²⁸Si in the p1/2–s1/2–d5/2 shell model with a Gaussian force

²⁸Si is modelled as eight protons and eight neutrons outside an inert ¹²C core, in the finite basis of the orbits 0p1/2, 1s1/2 and 0d5/2 at ε = 0, 3.1 and 3.9 MeV. They interact only through the force v exp(−r₁₂²/b²), for oscillator orbitals of length b, with v = −36, −24, 0 and 0 MeV in triplet-even, singlet-even, triplet-odd and singlet-odd states. Bound the ground-state energy E, the lowest of 311 levels.

Bounds are rounded outwards (lower ones down, upper ones up). Gaps come from the printed numbers.

Diagonal elements of the interaction V, in MeV:
p1/2–p1/2, J = 0, 1: −1.37, −3.08
p1/2–s1/2, J = 0, 1: −3.46, −2.31 (T = 0) and 0, −0.77 (T = 1)
p1/2–d5/2, J = 2, 3: −3.03, −2.57 (T = 0) and −0.07, −1.20 (T = 1)
s1/2–s1/2, J = 0, 1: −1.95, −2.93
s1/2–d5/2, J = 2, 3: −1.11, −2.78 (T = 0) and −1.11, 0 (T = 1)
d5/2–d5/2, J = 0…5: −1.98, −1.74, −0.71, −1.44, −0.38, −2.82
Between J = 0 pairs in p1/2, s1/2, d5/2, V ≈ [−1.37, −0.31, −1.28; −0.31, −1.95, −0.64; −1.28, −0.64, −1.98].

Average over all determinants of protons (p1/2)² (s1/2)² (d5/2)⁴, neutrons (p1/2)² (s1/2)² (d5/2)⁴. Pair counts times means of the unrounded V, isospin 0 then 1, are 3·(−3.0792) + 3·(−1.3685) for p1/2–p1/2, 4·(−2.5981) + 12·(−0.5774) for p1/2–s1/2, 8·(−2.7585) + 24·(−0.7270) for p1/2–d5/2, 3·(−2.9295) + 3·(−1.9530) for s1/2–s1/2, 8·(−2.0849) + 24·(−0.4633) for s1/2–d5/2 and (28/3)·(−2.2068) + (56/3)·(−0.5953) for d5/2–d5/2. With Σε = 43.6, this centroid gives E ≤ −100.73.

H is the sum over 120 pairs of V + (ε₁ + ε₂)/15, whose lowest eigenvalues, with their (J, T), are at least −3.756 (1⁺, 0), −3.258 (0⁻, 0), −3.018 (0⁺, 1) and −2.840 (3⁺, 0). So E ≥ 120·(−3.756) ≥ −450.72.

Minimizing ⟨H⟩ over two-body density matrices that obey necessary conditions gives a lower bound. Coupled to good angular momentum, the matrix has 30 entries. D, Q and G require ⟨O†O⟩ ≥ 0 for O = aa, a†a† and a†a, and T1 and T2 require ⟨O†O + OO†⟩ ≥ 0 for a†a†a† and a†a†a, in blocks labelled by the rank, parity and isospin of O. Where a row's optimum clearly violates a block not yet imposed, one is named.
conditions | blocks, largest size | E ≥ | gap | violated eigenvalue | time
D | 16, 3 | −450.65 | 5912% | G(0⁺, 1): −38 | 20 ms
DQ | 32, 3 | −110.34 | 65% | G(0⁺, 1): −0.67 | 30 ms
DG | 36, 3 | −111.09 | 78% | Q(3⁺, 0): −0.25 | 40 ms
DQG | 52, 3 | −107.40 | 15% | T2(5/2⁺, 1/2): −0.048 | 30 ms
+T1 | 75, 8 | −107.40 | 15% | T2(5/2⁺, 1/2): −0.048 | 90 ms
+T2 | 102, 24 | −106.83 | 4.8% | – | 0.3 s
From above, Hartree–Fock (0.1 s) gives −104.62 and diagonalization in the better parity sector (167 states, 50 ms) gives −106.55. So −106.83 ≤ E ≤ −106.55 MeV, with the lower bound from the +T2 row, whose own certificate isn't printed. Gaps to that upper bound are shares of 5.82 MeV, the trial state's gain below the centroid.

In the trial state, the DQG certificate's squares make up its gap of 0.85 MeV (G 64%, Q 36%). Of its 20 G blocks, these matter most. Listed, from unrounded values, are the lowest eigenvalue at the DQ optimum, the MeV lost if the block is dropped, its squares' value in the trial state, and the main transitions in its leading square.
block | eigenvalue | loss | value | transitions
(0⁺, 1) | −0.67 | 2.0 | 0.003 | 52% d5/2→d5/2, 31% p1/2→p1/2, 17% s1/2→s1/2
(5⁺, 0) | 0.34 | 0.42 | 0.32 | 100% d5/2→d5/2
(3⁻, 0) | 0.00 | 0.18 | 0.04 | 96% d5/2→p1/2
(1⁺, 0) | 0.00 | 0.12 | 0.03 | 56% d5/2→d5/2, 30% p1/2→p1/2, 14% s1/2→s1/2
(3⁺, 0) | 0.00 | 0.088 | 0.11 | 54% d5/2→s1/2, 24% d5/2→d5/2, 22% s1/2→d5/2
(2⁺, 0) | 0.00 | 0.011 | 0.03 | 66% d5/2→s1/2, 34% s1/2→d5/2
(1⁻, 0) | 0.00 | 0.0064 | 0.01 | 94% s1/2→p1/2, 6% p1/2→s1/2

The orbits' occupations (uncertified), and the number of pairs in the fullest J = 0 isotriplet, with I the total spin:
optimum | p1/2 | s1/2 | d5/2 | pairs | ⟨I²⟩
DQ | 4.00 | 4.00 | 8.00 | 3.00 | 110.0
DQG | 3.97 | 3.48 | 8.55 | 3.61 | 1.1
+T1 | 3.97 | 3.48 | 8.55 | 3.61 | 1.1
+T2 | 3.97 | 3.65 | 8.38 | 3.39 | 0.2
Hartree–Fock | 4.00 | 3.52 | 8.48 | 3.00 | 14.9
diagonalization | 3.98 | 3.64 | 8.38 | 3.30 | 0

Neighbouring nuclei, with the same H, have these two lower bounds and upper bound:
nucleus | DQG | +T2, proton number fixed exactly | E ≤
²⁶Si | −84.90 | −82.31 | −82.07
²⁷Si | −96.14 | −94.48 | −93.15
²⁸Si | −107.40 | −106.79 | −106.55
²⁹Si | −117.66 | −116.80 | −116.59
For ²⁸Si itself, fixing the proton number sharpens the result to E ≥ −106.79 MeV. Removing a neutron from ²⁸Si changes E by 12.07 to 13.64 MeV. E(²⁷Si) + E(²⁹Si) − 2E(²⁸Si) is between 1.82 and 3.84, so ²⁸Si lies below its neighbours' mean.